Temple and Schur bounds for Fe₄ as a sulfide-bridged chain

All 4 sites are Fe²⁺ (s = 2). H = Σ J Sᵢ·Sⱼ over 3 bonds (model values, cm⁻¹):
J = 170 on 1–2, 2–3
J = 100 on 3–4
Bound E(S), the lowest energy of total spin S, and find the ground state's spin.

Bounds are rounded outwards (lower ones down, upper ones up), and the squared elements w and the terms of Schur's sum are rounded up. Errors and differences come from the printed numbers.

With S(…) summing spins, H is H₀ = 170 S(1,3)·S₂ plus V = 100 S₃·S₄. If S(1,3) and S(1,2,3) have spins a and b, H₀ has Kambe's levels ε = −85 a(a+1) + 85 b(b+1) − 510. Also 100 S₃·S₄ ≥ −100×2×(2 + 1) = −600.

By Weyl, a sector's nth level is at least its nth ε − 600; ρ is this bound for n = 2. Its first Kambe state has ⟨H⟩ = η ≥ E, where each bond of V adds J × projection factors × the dot product of the groups it joins. V's squared elements w to other states follow from 6j symbols, and only nonzero ones are listed. Temple gives E ≥ η − Σw/(ρ − η) if η < ρ. The Schur complement gives E ≥ L if L < ρ and Σ w/(ε − 600 − L) ≤ η − L.

S = 0, 5 multiplets: (a, b) = (4, 2) at ε = −1700, (3, 2) at −1020, (2, 2) at −510, (1, 2) at −170, …
  η = −1700 + 100×(5/6)×(−6) = −2200, and ρ = −1620.
  To (3, 2) at −1020: w = 100²×9/7 < 12858
  Temple: E ≥ −2200 − 12858/580 ≥ −2222.2.
  Schur: L = −2221.4 works, as 12858/601.4 ≤ 21.39 ≤ 21.4.

S = 1, 12 multiplets: (a, b) = (4, 2) at ε = −1700, (3, 1) at −1360, (4, 3) at −1190, (3, 2) at −1020, …
  η = −1700 + 100×(5/6)×(−5) = −6350/3, between −2116.667 and −2116.666, and ρ = −1960.
  To (3, 1) at −1360: w = 100²×81/70 < 11572
  To (4, 3) at −1190: w = 100²×5/9 < 5555.6
  To (3, 2) at −1020: w = 100²×25/28 < 8928.6
  To (3, 3) at −510: w = 100²×1/105 < 95.239
  Temple: E ≥ −2116.667 − 26151.439/156.666 ≥ −2283.6.
  Schur: L = −2195.2 works, as 11572/235.2 + 5555.6/405.2 + 8928.6/575.2 + 95.239/1085.2 ≤ 49.201 + 13.711 + 15.523 + 0.088 = 78.523 ≤ 78.533.

S = 2, 16 multiplets: (a, b) = (4, 2) at ε = −1700, (3, 1) at −1360, (4, 3) at −1190, (2, 0) at −1020, …
  η = −1700 + 100×(5/6)×(−3) = −1950, and ρ = −1960.
  To (3, 1) at −1360: w = 100²×27/10 = 27000
  To (4, 3) at −1190: w = 100²×10/7 < 14286
  To (3, 2) at −1020: w = 100²×9/28 < 3215
  To (3, 3) at −510: w = 100²×6/245 < 244.9
  Temple fails, as η ≥ ρ.
  Schur: L = −2143.8 works, as 27000/183.8 + 14286/353.8 + 3215/523.8 + 244.9/1033.8 ≤ 146.9 + 40.38 + 6.14 + 0.24 = 193.66 ≤ 193.8.

S = 3, 17 multiplets: (a, b) = (4, 2) at ε = −1700, (3, 1) at −1360, (4, 3) at −1190, (3, 2) at −1020, …
  η = −1700 + 0 = −1700, and ρ = −1960.
  To (3, 1) at −1360: w = 100²×108/35 < 30858
  To (4, 3) at −1190: w = 100²×15/7 < 21429
  To (3, 3) at −510: w = 100²×9/245 < 367.4
  Temple fails, as η ≥ ρ.
  Schur: L = −2066.8 works, as 30858/106.8 + 21429/276.8 + 367.4/956.8 ≤ 288.94 + 77.42 + 0.39 = 366.75 ≤ 366.8.

Diagonalization certifies −2214.8176 ≤ E(0) ≤ −2214.8175. Errors from that upper end, relative to η − E ≈ −2200 + 2214.8175 = 14.8175, with Schur and Ritz keeping the lowest Kambe states exactly:
  Weyl: ≥ −2300 (575%)
  Temple: ≥ −2222.2 (50%)
  1 state: ≥ −2221.4 (44%), ≤ −2200 (100%)
  2 states: ≥ −2214.99 (1.2%), ≤ −2214.37 (3.0%)
  3 states: ≥ −2214.8216 (0.028%), ≤ −2214.806 (0.078%)
Second-order perturbation theory, −2200 − 12858/680 ≈ −2218.9, is too low by 28% of η − E.

For other spins Weyl gives E(4) ≥ −2300 from (4, 2), E(5) ≥ −1790 from (4, 3), E(6) ≥ −1110 from (4, 4), and no less for the rest. Schur improves that to E(4) ≥ −1835. So S = 0 is lowest, by between −2195.2 + 2214.8175 = 19.6175 and −2116.666 + 2214.8176 = 98.1516 cm⁻¹.